Local-energy lower bounds in the ³S sector of charges −1, −1, +5/4 with masses 1, 1, 1

Particles 1, 2 and 3 have charges −1, −1, +5/4 and masses 1, 1, 1, and move in continuous space. The first two are identical, with spin ½. With ħ = 1,
H = p₁²/2 + p₂²/2 + p₃²/2 − 1.25/r₁ − 1.25/r₂ + 1/r₁₂,
where r₁ and r₂ are measured from particle 3 and p₃ = −p₁ − p₂.
The ³S sector has L = 0, even parity and antisymmetry in the positions of 1 and 2. Its continuum starts at E∞ = −0.390625, the 1s energy of the pair (1, 3), whose reduced mass is 0.5. Bound the bottom E₁ of its spectrum from below without knowing any higher level, with gaps relative to the binding energy B = E∞ − E₁.

Bounds and the final range are rounded outwards (lower ends down, upper ends up). Gaps come from the printed numbers.

Barta's inequality. Exchange symmetry forces a node on r₁ = r₂. Take φ = N exp(−S) with N = (r₂² − r₁²), which needn't be normalizable. Writing ψ = φf gives ⟨H⟩ = ∫ |φ|² Σᵢ|∇ᵢf|²/(2mᵢ) + ⟨Hφ/φ⟩, so E₁ is at least the infimum of the local energy Hφ/φ = V + Σᵢ(ΔᵢS − |∇ᵢS|² + 2∇ᵢS·∇ᵢN/N)/(2mᵢ), as the kinetic energy annihilates N. The poles of the potential V cancel if S's slope in each distance is exactly that pair's reduced mass times its attraction, divided by 1 plus the order of N's zero where that pair meets, here 0.5 × 1.25 and −0.5 × 1/2. That gives S₀ = 0.625r₁ + 0.625r₂ − 0.25r₁₂ and, with θᵢ the angle at particle i,
Hφ/φ = −0.84375 + 0.15625 cos θ₁ + 0.15625 cos θ₂ − 0.390625 cos θ₃ + (2.5 + 1.25 cos θ₃)/(r₁ + r₂),
whose last term is positive and vanishes far out. The rest is least on a straight line, since a stationary triangle would need all three cosines' coefficients to share a strict sign. With particle 1, 2 or 3 in the middle it is −1.234375, −1.234375 or −0.140625, so E₁ ≥ −1.234375. Dropping the repulsion and p₃² gives −0.9766, which is better. From above, 142 Hylleraas terms give E₁ ≤ −0.399508, which sets the scale B ≈ 0.008883.

Cubic corrections. Take S = S₀ + P/(ℓ² + r₁² + r₂²) with ℓ = 10, where the cubic P leaves those slopes unchanged wherever two particles meet. Hφ/φ is concave in P, so the best P solves a convex problem. Its terms were dropped one at a time, always the one least missed on a sample of triangles. The table admits them in the reverse order, and gives the best bound so far:
term added | E₁ ≥ | gap/B
(r₁³ + r₂³) | −0.889 | 55
(r₁ + r₂)(r₁r₂ − r₁₂²) | −0.574 | 20
[r₁r₂(r₁ + r₂ − r₁₂) + r₁₂(r₁² + r₂²)/2] | −0.573 | 20
r₁₂³ | −0.537 | 15
r₁₂² | −0.515 | 13
(r₁² + r₂²) | −0.514 | 13
With all the terms, ℓ = 2 gives −0.574, ℓ = 5 gives −0.531 and ℓ = 30 gives −0.57.

Certificates. Clearing denominators turns Hφ/φ − E into a polynomial of degree 12, and its Bernstein coefficients are checked to be nonnegative on boxes of size and shape that cover all triangles, however large. With P's coefficients rounded, which can cost a little,
P = −0.64(r₁³ + r₂³) proves E₁ ≥ −0.889;
P = −0.32(r₁³ + r₂³) − 0.16(r₁ + r₂)(r₁r₂ − r₁₂²) proves E₁ ≥ −0.579;
P = 0.44r₁₂² − 0.47(r₁³ + r₂³) − 0.14r₁₂³ − 0.28(r₁ + r₂)(r₁r₂ − r₁₂²) + 0.21[r₁r₂(r₁ + r₂ − r₁₂) + r₁₂(r₁² + r₂²)/2] proves E₁ ≥ −0.516. On a few triangles, the local energy of S₀ compares as follows with that for the last P, whose three parts use the unrounded slopes:
r₁, r₂, r₁₂ | Hφ/φ for S₀ | S's three slopes | V | terms linear in S | quadratic term | Hφ/φ
3, 6, 3 | −0.82 | 0.536, 0.341, −0.147 | −0.29167 | 0.43401 | −0.63557 | −0.49323
3, 6, 9 | −0.002 | 0.614, 0.437, −0.111 | −0.51 | 0.37 | −0.20 | −0.34
6, 9, 12 | −0.36 | 0.497, 0.297, −0.0112 | −0.264 | 0.080 | −0.292 | −0.476
6, 30, 30 | −0.64 | 0.652, 0.0836, 0.0528 | −0.2167 | 0.2204 | −0.4486 | −0.4449
12, 15, 3 | −1.10 | 0.397, 0.247, −0.154 | 0.15 | −0.08 | −0.36 | −0.29
18, 24, 30 | −0.57 | 0.397, 0.173, 0.108 | −0.09 | −0.01 | −0.24 | −0.34

What holds the cubic bound down at ℓ = 10. The dual optimum (uncertified) is a distribution over the triangles where Hφ/φ is least, here with r₁ ≤ r₂. Each row merges nearby triangles and shows the heaviest:
weight | r₁, r₂, r₁₂
41% | 11.9, 36.5, 46.8
38% | infinitely large, as ≈ 0 : 1.00 : 1.00 (flat)
21% | 1.36, 5.77, 4.41 (flat)
< 1% | all others

Higher degrees. Take S = S₀ + P/(ℓ² + r₁² + r₂²)ⁿ, with P of degree 2n + 1 and ℓ from a coarse scan:
n | coefficients | ℓ | E₁ ≥ | gap/B | seconds
1 | 6 | 10 | −0.514 | 13 | 0.6
2 | 23 | 20 | −0.40592 | 0.72 | 2
3 | 55 | 20 | −0.400261 | 0.085 | 10
4 | 106 | 10 | −0.3997 | 0.022 | 80
So −0.3997 ≤ E₁ ≤ −0.399508. The binding energy lies between 0.008883 and 0.009075.